Closed-form bounds for a C₁₇H₁₃ radical with three hexagons in the Hubbard model

The molecule is C₁₇H₁₃, with the SMILES [CH2]c1ccc2ccc(-c3ccccc3)cc2c1. Its 17 carbons, numbered in that order, have one π orbital each, and the 19 bonds are 1–2–…–14, 15–16–17, 2–17, 5–16, 8–15 and 9–14. The Hamiltonian is H = −t Σ hᵢⱼ + U Σ nᵢ↑nᵢ↓, where hᵢⱼ = Σσ (c†ᵢσ cⱼσ + h.c.) hops along a bond. Here t = 1 and U = 4, so energies are in units of t.

We bracket E₀, the lowest energy of this finite lattice model with 17 π electrons, from the bond graph and its spectrum. Working figures are rounded, while bounds come from interval arithmetic.

Bounds are rounded outwards (lower ones down, upper ones up), and working figures to the nearest. Gaps and percentages come from the printed bounds, and a percentage after “at least” is rounded down.

The graph is bipartite, with the nine atoms 1, 3, 5, 7, 9, 11, 13, 15 and 17 on one sublattice and eight on the other, so by Lieb's theorem the ground state has spin 1/2. Its adjacency matrix A has one zero eigenvalue, and the others are ±x, where y = x² solves y⁸ − 19y⁷ + 145y⁶ − 577y⁵ + 1304y⁴ − 1708y³ + 1260y² − 474y + 68 = 0. So x = 2.3980, 2.1304, 1.7476, 1.4142, 1.2203, 1, 0.9043 and 0.5919. Dropping the repulsion gives E₀ ≥ −2Σx ≥ −22.814.

At half filling the repulsion equals 2Σ(nᵢ − 1)². Give each atom all of its repulsion and half of each hop. Its d neighbours act as one orbital with hopping √d/2, so that star's lowest energy is 1 − √(1 + d). With one of degree 1, 11 of degree 2 and five of degree 3, E₀ ≥ −0.4143 − 11×0.7321 − 5×1.0000 = −13.4674.

Langer and Mattis's bound splits H − 17 by spin, into two copies of Tσ + Σsᵢ(nᵢσ − ½), where Tσ is one spin's hopping and sᵢ = 2nᵢ,−σ − 1 = ±1 is conserved. With s the diagonal matrix of those signs, each is at least −½tr√(A² + 1 − (As + sA)). Changing sign on one sublattice reverses only the last term, so by concavity it can be dropped:
E₀ ≥ 17 − tr√(A² + 1) ≈ 17 − 2(2.5982 + 2.3534 + 2.0135 + 1.7320 + 1.5777 + 1.4142 + 1.3482 + 1.1620) − 1 = −12.3984, and the certified bound is E₀ ≥ −12.399.

For upper bounds, let the two spins fill the negative levels of −A with opposite staggered potentials ±Δ. At Δ = 1.5, with ω = √(x² + Δ²), each eigenvalue ±x contributes −x²/ω to the hopping energy and Δ/ω to the total staggered moment.

x | eigenvalues | ω | x²/ω | Δ/ω
2.3980 | 2 | 2.8285 | 2.0330 | 0.5303
2.1304 | 2 | 2.6055 | 1.7419 | 0.5757
1.7476 | 2 | 2.3031 | 1.3261 | 0.6513
1.4142 | 2 | 2.0615 | 0.9701 | 0.7276
1.2203 | 2 | 1.9337 | 0.7701 | 0.7757
1.0000 | 2 | 1.8028 | 0.5547 | 0.8320
0.9043 | 2 | 1.7515 | 0.4669 | 0.8564
0.5919 | 2 | 1.6126 | 0.2173 | 0.9302
0.0000 | 1 | 1.5000 | 0.0000 | 1.0000

The hopping energy is −16.1602, and the moment per atom is m = 0.75049. Each atom's double occupancy is (1 − mᵢ²)/4, and uneven moments only lower the total, so this spin-density wave's repulsion is at most 17(1 − m²) ≈ 7.4250, and E₀ ≤ −8.735. A self-consistent unrestricted determinant reaches −8.779, with |n↑ − n↓| = 0.89 (1), 0.78 (17), 0.77 (3, 4, 6, 15), 0.76 (7, 10, 11, 12, 13, 14), 0.68 (8, 9) and 0.67 (2, 5, 16) on the atoms in brackets.

A product of singlets puts the six-electron ground state on the hexagons {2, 3, 4, 5, 16, 17} and {9, 10, 11, 12, 13, 14} (at most −3.6687 each) and the two-electron one on 6–7 and 8–15 (2 − √8 = −0.8284 each), and leaves one electron on atom 1. The other five bonds average to zero, so E₀ ≤ −8.994.

With the product of singlets, −12.399 ≤ E₀ ≤ −8.994, a gap of 38% of that state's binding energy from separate atoms. A matrix-product state of bond dimension 200 reaches −10.704, so at least 50% of that gap is on the upper side. Redoing the closed-form constructions at other U gives:

U | E₀ ≥ | ≤ spin-density wave | ≤ product of singlets | gap to the best of these
0.5 | −20.919 | −20.695 | −18.081 | 1.1%
1 | −19.230 | −18.587 | −16.325 | 3.5%
2 | −16.401 | −14.444 | −13.290 | 14%
8 | −8.020 | −4.642 | −5.040 | 59%
16 | −4.506 | −2.361 | −2.613 | 72%